Ground state of a quantum graph with one independent loop and eleven Dirichlet ends

The wires are AB, AC, AD, BC, DE, DF, EH, FG, HI, IJ, IL, JK, KN, LM, AO, BO, CO, EO, FO, GO, GO, HO, JO, KO, LO of length 1. On each, the Hamiltonian is −d²/dx². At an end marked O, ψ = 0. At the vertices A to N, ψ is continuous and its outgoing slopes add up to zero. Bound the lowest level λ₁.

Bounds are rounded outwards (lower ones down, upper ones up), and the tabulated energies are rounded up. Gaps come from the printed bounds.

The total length is 25, and cutting KN or LM would isolate a part from O, so rearrangement onto an interval with one free end gives λ₁ ≥ π²/2500 ≥ 0.00394.

The torsion function w solves −w″ = 1. Its vertex values, named after the vertices, obey Σ(own − neighbour's)/ℓ = Σℓ/2, summed over a vertex's wires, of lengths ℓ:

4A − B − C − D = 2
−2A + 6B − 2C = 3
−2A − 2B + 6C = 3
−2A + 6D − 2E − 2F = 3
−2D + 6E − 2H = 3
−2D + 6F − 2G = 3
−2F + 6G = 3
−2E + 6H − 2I = 3
−2H + 6I − 2J − 2L = 3
−2I + 6J − 2K = 3
−2J + 6K − 2N = 3
−2I + 6L − 2M = 3
−2L + 2M = 1
−2K + 2N = 1

So (A, B, C, D, E, F, G, H, I, J, K, L, M, N) = (947, 838, 838, 1140, 952, 792, 507, 987, 1280, 998, 985, 1126, 1369, 1228)/486.

wire | ℓ | w, with x from the first end | maximum | ∫w | ∫w²
AB | 1 | 947/486 + 67x/243 − x²/2 | 1.987 at x = 67/243 | 1.9198 | 3.691
AC | 1 | 947/486 + 67x/243 − x²/2 | 1.987 at x = 67/243 | 1.9198 | 3.691
AD | 1 | 947/486 + 218x/243 − x²/2 | 2.351 at x = 218/243 | 2.2305 | 4.989
BC | 1 | 419/243 + x/2 − x²/2 | 1.849 at x = 1/2 | 1.8076 | 3.269
DE | 1 | 190/81 + 55x/486 − x²/2 | 2.352 at x = 55/486 | 2.2356 | 5.012
DF | 1 | 190/81 − 35x/162 − x²/2 | 2.346 at D | 2.0710 | 4.333
EH | 1 | 476/243 + 139x/243 − x²/2 | 2.122 at x = 139/243 | 2.0782 | 4.321
FG | 1 | 44/27 − 7x/81 − x²/2 | 44/27 at F | 1.4198 | 2.046
HI | 1 | 329/162 + 268x/243 − x²/2 | 2.634 at I | 2.4156 | 5.867
IJ | 1 | 640/243 − 13x/162 − x²/2 | 2.634 at I | 2.4270 | 5.920
IL | 1 | 640/243 + 89x/486 − x²/2 | 2.651 at x = 89/486 | 2.5586 | 6.556
JK | 1 | 499/243 + 115x/243 − x²/2 | 2.165 at x = 115/243 | 2.1235 | 4.511
KN | 1 | 985/486 + x − x²/2 | 2.527 at N | 2.3601 | 5.592
LM | 1 | 563/243 + x − x²/2 | 2.8169 at M | 2.6502 | 7.046
AO | 1 | 947/486 − 352x/243 − x²/2 | 1.949 at A | 1.0576 | 1.436
BO | 1 | 419/243 − 595x/486 − x²/2 | 1.724 at B | 0.9455 | 1.143
CO | 1 | 419/243 − 595x/486 − x²/2 | 1.724 at C | 0.9455 | 1.143
EO | 1 | 476/243 − 709x/486 − x²/2 | 1.959 at E | 1.0628 | 1.451
FO | 1 | 44/27 − 61x/54 − x²/2 | 44/27 at F | 0.8981 | 1.029
GO | 1 | 169/162 − 44x/81 − x²/2 | 1.043 at G | 0.6049 | 0.458
GO | 1 | 169/162 − 44x/81 − x²/2 | 1.043 at G | 0.6049 | 0.458
HO | 1 | 329/162 − 124x/81 − x²/2 | 2.031 at H | 1.0988 | 1.552
JO | 1 | 499/243 − 755x/486 − x²/2 | 2.053 at J | 1.1101 | 1.585
KO | 1 | 985/486 − 371x/243 − x²/2 | 2.027 at K | 1.0967 | 1.546
LO | 1 | 563/243 − 883x/486 − x²/2 | 2.317 at L | 1.2418 | 1.991

For a positive function, the least value of −w″/w is a lower bound (Barta), so λ₁ ≥ 1/max w ≥ 0.3550. As a trial state, w gives λ₁ ≤ ∫w/∫w² ≈ 40.884/80.636, at most 0.5071.

Grounding one more vertex (ψ = 0 there) gives a lowest level of at most λ₂. The new torsion function peaks at 2.785 for A, 2.805 for B, 2.805 for C, 2.732 for D, 2.632 for E, 2.791 for F, 2.810 for G, 7/3 for H, 2.1975 for I, 2.332 for J, 2.627 for K, 2.318 for L, 2.427 for M and 2.726 for N. With I grounded it has A = 87/46, B = 39/23, C = 39/23, D = 50/23, E = 36/23, F = 36/23, G = 47/46, H = 47/46, J = 1, K = 3/2, L = 1, M = 3/2, N = 2 and peaks on AD, so Barta gives λ₂ ≥ 0.455.

With more digits, the energy of w is 40.8837/80.6363 ≈ 0.50701, and its variance is 25/80.6363 − 0.50701² ≈ 0.05297. Temple's inequality needs λ₂ above that energy, so 0.455 is of no use with w. Each further step solves −v″ = w and replaces w by v. The table gives its energy and variance, and Temple's bound both with λ₂ ≥ 0.455 and with λ₂ ≥ 0.618, which an exact count of levels proves.

step | upper | variance | lower, with 0.455 | with 0.618 | smaller gap/upper | time so far
1 | 0.50702 | 0.05297 | no bound | 0.0297 | 94% | <1 ms
2 | 0.48754 | 0.00301 | no bound | 0.4644 | 4.7% | 3 ms
3 | 0.4803 | 0.0015 | no bound | 0.4694 | 2.3% | 7 ms
4 | 0.4761 | 0.00087 | no bound | 0.4699 | 1.3% | 10 ms

With the bound on λ₂ at 1.30 times the last energy, this converges slowly. On a wire of length ℓ, a solution of energy k² is fixed by its end values, which allows an exact count. The number of levels below k² is Σ⌊kℓ/π⌋ plus the number of negative Gaussian pivots of the vertex matrix with diagonal Σ cot kℓ and off-diagonals −1/sin kℓ.

Here every kℓ is below π, so only the pivots count.

k | pivots, A to N | count
0.6857 | 4.89, 3.16, 1.77, 2.67, 2.73, 2.41, 2.63, 2.59, 2.70, 2.74, 2.76, 2.33, 0.153, 5.8×10⁻⁵ | 0
0.6858 | 4.89, 3.16, 1.77, 2.67, 2.73, 2.41, 2.63, 2.58, 2.70, 2.74, 2.76, 2.33, 0.152, −0.0016 | 1

The count alone gives 0.47018 ≤ λ₁ ≤ 0.47033.